Sturmian bounds for BeH₃⁶⁺ as a piece of the triangular lattice

Nuclei 1–4, of charges 1, 4, 1, 1, are fixed in the xy plane at (0,0), (1,1), (3,1) and (5,1), with x in units of 0.4 and y in units of 0.4√3. An electron in ℝ³, at distances r₁, …, r₄ from them, has H = −½Δ − 1/r₁ − 4/r₂ − 1/r₃ − 1/r₄ in atomic units. We enclose its ground energy E.

Bounds are rounded outwards (lower ones down, upper ones up), and the ratios Mv/v up for E's lower bound and down for its upper one. Gaps and percentages of −E come from the printed bounds.

The point group is Cs, and no two sites are equivalent. The table gives the distances Rᵢⱼ, the potential of the other charges Zⱼ, and ⟨H⟩ (rounded up) in each nucleus's own 1s orbital. Distances, overlaps and matrices are shown rounded, but used unrounded.
site | to 1 | to 2 | to 3 | to 4 | Σ Zⱼ/Rᵢⱼ | 1s energy
1 | 0 | 0.8 | 1.39 | 2.12 | 6.19 | −4.74
2 | 0.8 | 0 | 0.8 | 1.6 | 3.13 | −11.1
3 | 1.39 | 0.8 | 0 | 0.8 | 6.97 | −5.09
4 | 2.12 | 1.6 | 0.8 | 0 | 4.22 | −3.98
Site 2 gives E ≤ −11.1, and merging all 7 units of charge gives E ≥ −24.5.

In the inner product of −½Δ + k²/2, k/rᵢ = Σₙ Pᵢₙ/n, where Pᵢₙ projects on the n² Sturmians of shell n about site i (hydrogen orbitals, all with exponent k). So H ≥ −k²/2 exactly when K = Σ ZᵢPᵢₙ/n is at most k (Birman–Schwinger). Past shell N, replacing 1/n by 1/(N+1) raises K and gives a lower bound on E, while replacing it by 0 gives an upper bound. As Σₙ Pᵢₙ = 1, either leaves a finite matrix.

For N = 1, K ≤ 3.5 + ½Σ ZᵢPᵢ₁, and that sum's nonzero eigenvalues are those of Mᵢⱼ = S(Rᵢⱼ)Zⱼ, with the overlap S(R) = (1+kR)e^(−kR). For a positive v, the top one lies between the least and greatest (Mv)ᵢ/vᵢ (Collatz–Wielandt). At k = 5.6, S(0.8) = 0.062, S(1.39) = 0.0037, S(1.6) = 0.0013 and the rest are under 0.0005. Here are M and a v:
M | 1 | 2 | 3 | 4 | v | Mv/v
1 | 1 | 0.248 | 0.004 | <0.001 | 1 | 1.253
2 | 0.062 | 4 | 0.062 | 0.001 | 1 | 4.126
3 | 0.004 | 0.248 | 1 | 0.062 | 1 | 1.315
4 | <0.001 | 0.005 | 0.062 | 1 | 1 | 1.068
So K ≤ 3.5 + 4.126/2 ≤ 5.6, and E ≥ −15.68.
For the upper bound, K ≥ Σ ZᵢPᵢ₁. At k = 4, S(0.8) = 0.171, S(1.39) = 0.026, S(1.6) = 0.012 and S(2.12) = 0.0020. Here are M and a v:
M | 1 | 2 | 3 | 4 | v | Mv/v
1 | 1 | 0.685 | 0.026 | 0.002 | 1 | 4.449
2 | 0.171 | 4 | 0.171 | 0.012 | 5 | 4.068
3 | 0.026 | 0.685 | 1 | 0.171 | 1 | 4.449
4 | 0.002 | 0.049 | 0.171 | 1 | 0 | –
So K reaches 4.068 ≥ 4, and E ≤ −8.

More shells, with k tuned, give these bounds in interval arithmetic. Only functions invariant under Cs are needed, as the ground state is positive.
N | functions | tail 7/(N+1) | lower | upper | gap/(−E) | time
1 | 4 | 7/2 | −15.2 | −8.2 | 63% | 30 ms
2 | 16 | 7/3 | −12.8 | −9.1 | 33% | 20 ms
3 | 40 | 7/4 | −12.0 | −10.0 | 18% | 30 ms
4 | 80 | 7/5 | −11.6 | −10.4 | 11% | 40 ms
6 | 224 | 1 | −11.31 | −10.86 | 4.1% | 0.1 s
8 | 480 | 7/9 | −11.23 | −11.00 | 2.1% | 0.3 s
12 | 1456 | 7/13 | −11.175 | −11.091 | 0.76% | 4.1 s
13 | 1820 | 1/2 | −11.170 | −11.101 | 0.62% | 5.4 s
From N = 8 to 13 the gap falls like N^−2.5. The upper bound passes site 2's −11.1 by N = 13. An uncertified Ritz calculation in 226 Gaussians gives −11.143.

A cut only misprices the weight beyond it. Here, uncertified, are the N = 13 trial state's weights ⟨Pᵢₙ⟩ in percent, the Gaussians' ⟨1/rᵢ⟩ = −∂E/∂Zᵢ, and the same derivative of the N = 2 lower bound.
site | n=1 | 2 | 3 | 4 | 5 | 6 | 7 | n>7 | ⟨1/rᵢ⟩ | at N=2
1 | 2.9 | 17.8 | 33.9 | 18.2 | 8.0 | 4.6 | 3.2 | 11.4 | 1.26 | 1.74
2 | 96.6 | 3.2 | 0.1 | 0.1 | <0.1 | <0.1 | <0.1 | <0.1 | 3.99 | 4.81
3 | 3.4 | 18.5 | 33.6 | 17.4 | 8.0 | 4.6 | 3.2 | 11.3 | 1.28 | 1.74
4 | <0.1 | 0.4 | 3.1 | 12.0 | 21.7 | 17.0 | 9.4 | 36.4 | 0.635 | 1.61
So ⟨−½Δ⟩ ≈ −11.14 + 1.26 + 4×3.99 + 1.28 + 0.635 ≈ 8.0. Cutting only some sites from 8 shells to 2 drops the lower bound from −11.23 to −11.96 for {4} (6.6% of −E), −11.54 for {1} (2.8%), −11.54 for {3} (2.8%) and −11.23 for {2} (the same to these digits).

Changing the charge of {3}, at N = 8:
charge | E
0.25 | [−10.28, −10.07]
0.5 | [−10.59, −10.38]
0.75 | [−10.91, −10.69]
1 | [−11.23, −11.00]
1.25 | [−11.56, −11.32]
1.5 | [−11.89, −11.64]
E is concave in it, with slope −⟨1/r₃⟩. So the chords from 1 to 0.25 and 1.5 prove 0.96 ≤ ⟨1/r₃⟩ ≤ 1.78.